Four strictly correlated electrons in a Gaussian dot with a dome-shaped core

In the continuous plane, four electrons have a density ρ that is the sum of a part ∝ (1 − r²/4) for r < 2, holding 0.5, and a part ∝ exp(−r²/25), holding 3.5. Pairs at distance d repel with w = exp(−d/5)/d. V is the least mean repulsion of any plan, a joint distribution of the 4 positions with density ρ.

Bounds on V are rounded outwards (lower ones down, upper ones up), and percentages come from the printed numbers.

A first bound uses only ∫r²ρ = 0.5·(4/3) + 3.5·25 = 529/6. As Σ_{i<j} d² = 4Σ|r_i|² − |Σr_i|², the mean d² of the 6 pairs is at most (2/3)·(529/6) ≈ 58.8, and since w is falling and convex in d², V is at least 6 times w at that d²: V ≥ 0.168.

Upper bounds. The mean number N(r) within r is 1, 2, … at r = 1.96, 3.74, 5.60. Cut ρ into 1600 thin annuli of equal weight, deal them into 400 equally likely configurations, optimize each one's angles and rotate it at random. Placing electrons at N(r) = t, 1 + t, 2 + t, … for 0 < t < 1 gives V ≤ 0.335017, the zigzag t, 2 − t, 2 + t, 4 − t gives 0.313998, and annealing the deal gives 0.311345 (6 s).

Lower bounds. Suppose w ≥ g = u(r) + u(r′) + Σ_{l≤L} K_l(r, r′) cos lθ at all radii and mutual angles θ, where each kernel K_l is positive semidefinite. Summed over all pairs and self-pairs, its term is a sum of squared multipole moments, which average at least those of ρ (zero for l > 0). So V ≥ 3∫ρu + ½∬ρρK₀ − ½Σ∫ρK_l(r, r). A semidefinite program finds g in 18 radial splines, and interval arithmetic checks it everywhere, lowering it slightly where needed. Gaps to the best plan are relative to its repulsion:
L | unknowns | V ≥ | gap | time | g at r = r′ = 3.7
0 | 171 | 0.239090 | 23% | 5 s | 0.0308
1 | 342 | 0.309762 | 0.51% | 7 s | 0.0623 + 0.0387 cos θ
2 | 513 | 0.311193 | 0.049% | 6 s | 0.0688 + 0.0466 cos θ + 0.0049 cos 2θ
3 | 684 | 0.311226 | 0.038% | 8 s | 0.0684 + 0.0464 cos θ + 0.0046 cos 2θ + 0.0001 cos 3θ

So 0.311226 ≤ V ≤ 0.311345. What follows is uncertified.

The bound's derivative approximates the Kantorovich potential v = δV/δρ; a trap −v would balance the repulsion. The last three columns are averages over the best plan, for an electron at r and for the count within r:
r | N(r) | ρ | v − v(8.5) | outward force | distance to nearest neighbour | count's variance
0.73 | 0.20 | 0.11 | 0.352 | 0.038 | 4.1 | 0.16
1.4 | 0.63 | 0.082 | 0.318 | 0.061 | 3.9 | 0.23
2 | 1.02 | 0.038 | 0.278 | 0.070 | 3.8 | 0.09
2.7 | 1.39 | 0.033 | 0.229 | 0.069 | 3.9 | 0.24
3.4 | 1.80 | 0.028 | 0.183 | 0.063 | 4.2 | 0.20
4.1 | 2.21 | 0.023 | 0.141 | 0.055 | 4.6 | 0.25
4.8 | 2.61 | 0.018 | 0.106 | 0.046 | 4.9 | 0.24
5.6 | 3.00 | 0.013 | 0.0734 | 0.037 | 5.7 | 0.25
6.6 | 3.39 | 0.0078 | 0.0411 | 0.028 | 6.2 | 0.24
8.5 | 3.81 | 0.0025 | 0 | 0.016 | 7.6 | 0.16

How closely the rounded series for g follow w at r = r′ = 3.7:
θ | w | L = 1 | L = 2 | L = 3
15° | 0.8534 | 0.0997 | 0.1181 | 0.1173
30° | 0.3560 | 0.0958 | 0.1116 | 0.1109
45° | 0.2004 | 0.0897 | 0.1018 | 0.1011
60° | 0.1289 | 0.0817 | 0.0897 | 0.0892
75° | 0.0902 | 0.0723 | 0.0766 | 0.0764
90° | 0.0671 | 0.0623 | 0.0639 | 0.0638
105° | 0.0526 | 0.0523 | 0.0525 | 0.0525
120° | 0.0433 | 0.0430 | 0.0431 | 0.0430
150° | 0.0335 | 0.0288 | 0.0309 | 0.0305
180° | 0.0308 | 0.0236 | 0.0271 | 0.0265

Each program's dual is a relaxed pair distribution. In any plan 4 + 2⟨Σ_{i<j} cos lθ⟩ is a mean square, but these distributions need to keep it nonnegative only for l ≤ L:
l | L = 1 | L = 2 | L = 3 | plan
1 | 0.4 | 0.4 | 0.5 | 0.4
2 | −4 | 0.4 | 0.5 | 0.5
3 | 10 | 4 | 6 | 5
4 | 6 | 6 | 5 | 5
5 | −0.03 | 0.03 | 1.1 | 1.3
6 | 6 | 8 | 5 | 3

Some of the plan's configurations, as radii and angles from the outermost, with their repulsion before rounding:
5.5 at 0°, 5.1 at 133°, 3.7 at 246°, 0.52 at 57°: repulsion 0.313
6.8 at 0°, 4.6 at 142°, 3.2 at 251°, 0.91 at 44°: repulsion 0.312
7.1 at 0°, 4.8 at 155°, 2.7 at 260°, 1.2 at 60°: repulsion 0.312
9.0 at 0°, 3.9 at 156°, 2.7 at 265°, 1.5 at 46°: repulsion 0.309
6.1 at 0°, 6.0 at 178°, 1.9 at 269°, 1.8 at 89°: repulsion 0.314